Smearing bounds for a quantum plasma of four species

Point charges Z fill space on a rigid background of charge density −3/(4πr_s³), with Coulomb forces, in Hartree units. We bound the ground-state energy per particle, ε, at r_s = 0.03, 0.3, 0.6 and 8.

Species | Fixed share | Z | Mass | Statistics
A | 0.4 | 1 | 1 | Fermi, one flavour
B | 0.1 | 2 | 2 | Fermi, four flavours
C | 0.1 | 3 | 5 | Bose
D | 0.4 | 5 | 8 | Bose

Bounds are rounded outwards (lower ones down, upper ones up), and each species' trial energy is rounded up. Gaps come from the printed numbers.

Following Lieb and Narnhofer, smear each charge over a radius R, with a share Q(y) of it within yR. By Newton's theorem that lowers the repulsion, and with the self-energies Z²α/R added the electrostatic energy is positive. Here α = (1 + ∫₀¹Q²/y² dy)/2. The background costs ZβR²/(2r_s³) more, with β = ∫₀¹y² dQ. The best R = r_s∛(Zα/β) bounds the potential energy by −cZ^(5/3)/r_s, where c = (3/2)∛(α²β).

(a) The density ∝ y(1 − y³) has Q = (7/3)y⁴ − (4/3)y⁷, so Q²/y² = (49/9)y⁶ − (56/9)y⁹ + (16/9)y¹². Then 2α = 1 + 7/9 − 28/45 + 16/117 = 84/65, and β = 14/9 − 28/27 = 14/27. So ∛(α/β) = 1.076 and c ≤ 0.9007.

(b) The density ∝ y(1 + 3y) has Q = (5/17)y⁴ + (12/17)y⁵, so Q²/y² = (25/289)y⁶ + (120/289)y⁷ + (144/289)y⁸. Then 2α = 1 + 25/2023 + 15/289 + 16/289 = 2265/2023, and β = 10/51 + 60/119 = 250/357. So ∛(α/β) = 0.9281 and c ≤ 0.9048.

(c) The density ∝ y(1 + 4y)(1 − y³) has Q = (35/57)y⁴ + (112/57)y⁵ − (20/57)y⁷ − (70/57)y⁸, so Q²/y² = (1225/3249)y⁶ + (7840/3249)y⁷ + (12544/3249)y⁸ − (1400/3249)y⁹ − (9380/3249)y¹⁰ − (15680/3249)y¹¹ + (400/3249)y¹² + (2800/3249)y¹³ + (4900/3249)y¹⁴. Then 2α = 1 + 175/3249 + 980/3249 + 12544/29241 − 140/3249 − 9380/35739 − 3920/9747 + 400/42237 + 200/3249 + 980/9747 = 5219840/4181463, and β = 70/171 + 80/57 − 140/513 − 56/57 = 286/513. So ∛(α/β) = 1.038 and c ≤ 0.9017.

The uniform ball has α = β = 3/5 and c = 9/10, the best of these. Here ⟨Z^(5/3)⟩ = 0.4 + 0.1 × 3.1748 + 0.1 × 6.2403 + 0.4 × 14.620 = 7.1895, which one radius for all would raise to ∛(⟨Z²⟩²⟨Z⟩) = ∛(11.7² × 2.9) = 7.3495. Ideal Fermi seas bound the kinetic energy by (0.4 × 0.46824 + 0.1 × 0.036872)/r_s² = 0.19098/r_s². From above, fermions take the best of a Fermi sea, a polarized one and a polarized determinant of Gaussians on a bcc lattice while bosons take a Bogoliubov state or a bcc crystal of Gaussians. The species are either mixed but independent, or apart in neutral domains, and the table has each one's energy per particle.

r_s | 0.03 | 0.3 | 0.6 | 8
ε ≥, uniform balls of one radius | −8.3 | −19.93 | −10.50 | −0.8239
ε ≥, (a) | −3.7 | −19.47 | −10.27 | −0.8065
ε ≥, (b) | −4.7 | −19.57 | −10.32 | −0.8102
ε ≥, (c) | −3.9 | −19.49 | −10.28 | −0.8074
ε ≥, uniform balls with R ∝ ∛Z | −3.5 | −19.45 | −10.26 | −0.8059
A mixed | 510.4 (sea) | 4.21 (sea) | 0.81 (sea) | −0.0333 (crystal)
B mixed | 25.2 (sea) | −1.48 (crystal) | −1.10 (crystal) | −0.1283 (crystal)
C mixed | −32.3 (Bogoliubov) | −6.47 (crystal) | −3.56 (crystal) | −0.3115 (crystal)
D mixed | −197.4 (crystal) | −32.57 (crystal) | −17.16 (crystal) | −1.4019 (crystal)
ε ≤, mixed | 124.5 | −12.13 | −7.00 | −0.6180
A apart | 1929.7 (sea) | 17.57 (sea) | 3.92 (sea) | −0.0457 (crystal)
B apart | 205.2 (sea) | −1.41 (sea) | −1.51 (polarized) | −0.2891 (crystal)
C apart | −65.3 (Bogoliubov) | −11.55 (crystal) | −6.81 (crystal) | −0.6475 (crystal)
D apart | −210.7 (crystal) | −36.43 (crystal) | −19.27 (crystal) | −1.5842 (crystal)
ε ≤, apart | 701.6 | −8.84 | −6.97 | −0.7456
best gap/(0.9⟨Z^(5/3)⟩/r_s) | 59% | 34% | 30% | 7.5%

With each species in its own neutral domain, the kinetic bound becomes 0.72352/r_s², so ε ≥ 588.2 at r_s = 0.03. That exceeds the upper bound, so there they don't separate in that way.